Local energies of the spin-(1, 3/2) Ising bond-alternating chain with a field along x and a field along z

Each cell n ∈ ℤ has spins aₙ and bₙ of lengths 1 and 3/2 (ħ = 1), and

H = Σₙ [aᶻₙbᶻₙ − bᶻₙaᶻₙ₊₁ − 2 (aˣₙ + bˣₙ) − 1.5 (aᶻₙ + bᶻₙ)].

Bound the ground-state energy per cell, e, by Barta's inequality with Jastrow functions.

Bounds are rounded outwards (lower ones down, upper ones and ⟨H⟩ up), but a fraction's decimal after ≈ is rounded to the nearest. Gaps come from the printed bounds.

No off-diagonal element in the z basis is positive. The ground state is then nonnegative, so for any ψ > 0, e is an average of the local energy Hψ/ψ per cell over configurations, and at least its minimum. For spins of length s and z component m, put ψ = φ Π √binomial(2s, s + m). A step from m to m ± 1 then contributes s ∓ m in place of a square root. A pattern lists the sites in the order a₁, b₁, a₂, … and repeats. In patterns, +, 0 and − are m = 1, 0 and −1. Single and double arrows are m = ±½ and ±3/2.

For φ = 1 the local energy is −8.75 on +⇑, −7.25 on +↑, −5.75 on +↓ and −4.25 on +⇓, and a search of all patterns finds nothing lower than −8.75.

For φ = Πₙ u^(aᶻₙ) v^(bᶻₙ) w^((aᶻₙ)²) t^((bᶻₙ)²), lowering aᶻₙ multiplies φ by u⁻¹ w^(−2aᶻₙ + 1); lowering bᶻₙ, by v⁻¹ t^(−2bᶻₙ + 1) (with the values before the move).

pattern | local energy | at u = 4/3, v = 3/2, w = 5/4, t = 5/4
+⇑ | −3.75 − 2u⁻¹w⁻¹ − 3v⁻¹t⁻² | −6.2300
+↑ | −2.25 − 2(u⁻¹w⁻¹ + v⁻¹) − vt² | −7.1271
+↓ | −0.75 − 2(u⁻¹w⁻¹ + v) − v⁻¹t² | −5.9917
+⇓ | 0.75 − 2u⁻¹w⁻¹ − 3vt⁻² | −3.3300
+↑0⇑ | −2.75 − u⁻¹w⁻¹ − 0.5(u⁻¹w + vt² + uw) − 1.5v⁻¹t⁻² − v⁻¹ | −7.1306
+↓0⇑ | −2.5 − u⁻¹w⁻¹ − 0.5(u⁻¹w + v⁻¹t² + uw) − 1.5v⁻¹t⁻² − v | −7.0629
+↓−⇑ | −2.75 − u⁻¹w⁻¹ − 1.5v⁻¹t⁻² − 0.5v⁻¹t² − v − uw⁻¹ | −7.0775

Each piece of the local energy depends on at most two consecutive spins, so a configuration is a path through overlapping words, and the lowest is a cycle. The table shows a few, including the lowest from a search of them all, the pattern +↑0⇑, so e ≥ −11409/1600 ≈ −7.1306.

A matrix-product state of bond dimension 16 gives e ≤ −6.3216. Each row below optimizes one factor for every product of z components of its type. Distances count places in the order above. The factors printed above were simplified, so a row of the same type can do better. A gap is the distance to −6.3216 as a fraction of |e| ≈ 6.3216.

products | factors | e ≥ | gap | some lowest patterns | ⟨H⟩ in ψ | time
one site, degree ≤ 2 | 4 | −7.088 | 12% | +↑0⇑, +↓0⇑, +↓−⇑ | −6.005 | 0.01 s
pairs, distance ≤ 1 | 6 | −6.384 | 0.99% | +↑, +⇑+↑, +⇑0↑ | −6.3151 | 0.02 s
pairs, distance ≤ 2 | 8 | −6.360 | 0.61% | +⇑, +↑, +⇓−⇑ | −6.3194 | 0.05 s
pairs, distance ≤ 3 | 10 | −6.357 | 0.56% | +⇑, +↑, 0⇑ | not computed | 0.2 s
degree ≤ 4, distance ≤ 1 | 15 | −6.372 | 0.80% | +↑, +⇑+↑, +⇑+↓ | −6.3181 | 0.2 s

So local energies and that state give −6.357 ≤ e ≤ −6.3216. The lower bound comes from the optimized factors of the row “pairs, distance ≤ 3”, by a separate certificate that is not printed. For comparison, locally translation-invariant density matrices on four spins give e ≥ −6.3246 (0.3 s), a gap of 0.0030, which is 12 times narrower than the 0.0354 of local energies. Altogether, with those density matrices, −6.3246 ≤ e ≤ −6.3216.